Certifying the spin gap of a C₉H₉ cation with one square in the Pariser–Parr–Pople model

The neutral parent is C₉H₉, with the SMILES [CH2]C(=C)C(=C)C1=CC=C1. Its nine carbons, numbered in that order, have one π orbital each, and the nine bonds are 1–2–3, 4–5, 6–7–8–9, 2–4, 4–6 and 6–9. The Hamiltonian is H = −t Σ hᵢⱼ + U Σ nᵢ↑nᵢ↓ + Σ Vᵢⱼ(nᵢ − 1)(nⱼ − 1), where hᵢⱼ = Σσ (c†ᵢσ cⱼσ + h.c.) hops along a bond. Here t = 2.4 eV and U = 8 eV. The geometry is idealized as flat, with bonds of 1.4 Å, regular rings, radial bonds from the rings and 120° angles in the chains; 1–2–4–5 and 2–4–6–7 are trans. The last sum has each pair of atoms once. At r Å apart, Vᵢⱼ is the screened form U/(2√(1 + 0.6117r²)) rounded to 0.01 eV, which at the shortest distances gives 2.70 eV at 1.40 Å, 2.17 eV at 1.98 Å and 1.87 eV at 2.42 Å.

For eight π electrons in this finite lattice model, E(S) is the lowest energy with total spin S. Which spin lies lowest, and by how much?

Bounds are rounded outwards (lower ones down, upper ones up). Gaps and ratios come from the rounded numbers.

The Hückel levels are ±5.492, ±4.157, ±2.098 and 0 (three times) eV, so eight free electrons leave an open shell, with two in the three orbitals at 0 eV. That level is spanned by |1⟩ − |3⟩, |5⟩ − |6⟩ + |8⟩ and |7⟩ − |9⟩. The table has the first four of the five possible spins.

S | multiplets | free electrons | E(S) ≤ (Lanczos vector)
0 | 5,292 | −23.49 | −16.8929
1 | 7,560 | −23.49 | −16.8981
2 | 2,700 | −21.40 | −15.8169
3 | 315 | −15.14 | −11.8331

The trial states suggest Δ = E(0) − E(1) ≈ 0.0052 eV, but a positive lower bound on Δ needs a lower bound on E(0) above −16.8981 eV. We minimize ⟨H⟩ over moments for which ⟨A†B⟩ is a positive semidefinite matrix, and verify the dual solution in interval arithmetic. The sector enters as ⟨A†Z⟩ = 0 for Z = Σnᵢ − 8 and the total Sᶻ − S and S⁺, which annihilate a multiplet's top state. Rung 0 draws A and B from 1, cᵢσ, nᵢ, nᵢ↑nᵢ↓, cᵢ↑cᵢ↓ and the spins Sᵢ, and each later rung adds a family, all together with adjoints, spin-rotated images and i ↔ j.

rung | added | moments | seconds | E(0) ≥ | E(1) ≥ | Δ ≥ | Δ ≤
0 | – | 270 and 495 | 0.4 | −24.0064 | −24.0064 | −7.1083 | 7.1135
1 | nᵢ↓cᵢ↑ on the 9 atoms | 378 and 711 | 0.6 | −19.9065 | −19.3471 | −3.0084 | 2.4542
2 | c†ᵢσ cⱼσ′ and cᵢσ cⱼσ′ on the 9 bonds | 804 and 1851 | 5.4 | −19.0748 | −18.5213 | −2.1767 | 1.6284
3 | Sᶻᵢcⱼ↑ + S⁻ᵢcⱼ↓ on the 9 bonds | 1152 and 2547 | 10 | −18.0554 | −17.7849 | −1.1573 | 0.8920
4 | nᵢcⱼ↑ on the 9 bonds | 1698 and 3667 | 24 | −17.9571 | −17.6718 | −1.0590 | 0.7789

No rung proves Δ > 0: the last leaves 1.0642 eV between the bounds on E(0), which is 205 times the expected gap. The differences of each rung's two lower bounds, −0.5594, −0.5535, −0.2705 and −0.2853 eV from rung 1 on, are only estimates, and rungs 1, 2, 3 and 4 have the sign opposite to the trial states'.

Fixing Sᶻ = 0 alone could never prove this order, since the triplet has such a component too. At rung 2 the bound with no condition on the spin is −19.0938 eV, against −19.0748 eV for S = 0.

Some uncertified moments at rung 4, beside the trial states', are:

moment | S = 0, optimum | S = 0, trial | S = 1, optimum | S = 1, trial
⟨Sᶻ₁⟩ | 0.000 | 0.000 | 0.210 | 0.296
⟨Sᶻ₂⟩ | 0.000 | 0.000 | −0.027 | −0.075
⟨Sᶻ₃⟩ | 0.000 | 0.000 | 0.205 | 0.294
⟨Sᶻ₄⟩ | 0.000 | 0.000 | 0.006 | 0.013
⟨Sᶻ₅⟩ | 0.000 | 0.000 | 0.111 | −0.002
⟨Sᶻ₆⟩ | 0.000 | 0.000 | 0.056 | −0.029
⟨Sᶻ₇⟩ | 0.000 | 0.000 | 0.189 | 0.279
⟨Sᶻ₈⟩ | 0.000 | 0.000 | 0.061 | −0.055
⟨h₁₂⟩ | 1.173 | 1.187 | 1.156 | 1.185
⟨h₂₃⟩ | 1.182 | 1.188 | 1.165 | 1.189
⟨h₂₄⟩ | 0.782 | 0.677 | 0.802 | 0.680
⟨h₄₅⟩ | 1.306 | 1.338 | 1.262 | 1.343
⟨h₄₆⟩ | 0.979 | 1.008 | 0.985 | 1.003
⟨h₆₇⟩ | 0.843 | 0.822 | 0.844 | 0.822
⟨h₆₉⟩ | 0.838 | 0.819 | 0.841 | 0.821
⟨h₇₈⟩ | 0.993 | 1.015 | 0.991 | 1.015
electrons per orbital at −4.157 | 1.901 | 1.914 | 1.910 | 1.917
electrons per orbital at −2.098 | 1.824 | 1.821 | 1.737 | 1.819
electrons per orbital at 0.000 | 0.733 | 0.704 | 0.752 | 0.704
electrons per orbital at 2.098 | 0.076 | 0.107 | 0.088 | 0.109

For the plain Hubbard model on the same graph, in units of t, the first rungs give these lower bounds on Δ.

model | E(1) ≤ | E(0) ≤ | difference | rung 1 | rung 2 | rung 3
Hubbard, U = 1t | −8.362 | −8.362 | 0.000 | −0.444 | −0.386 | −0.170
Hubbard, U = 2t | −7.236 | −7.234 | 0.002 | −0.799 | −0.712 | −0.334
Hubbard, U = 4t | −5.710 | −5.707 | 0.003 | −1.281 | −1.147 | −0.569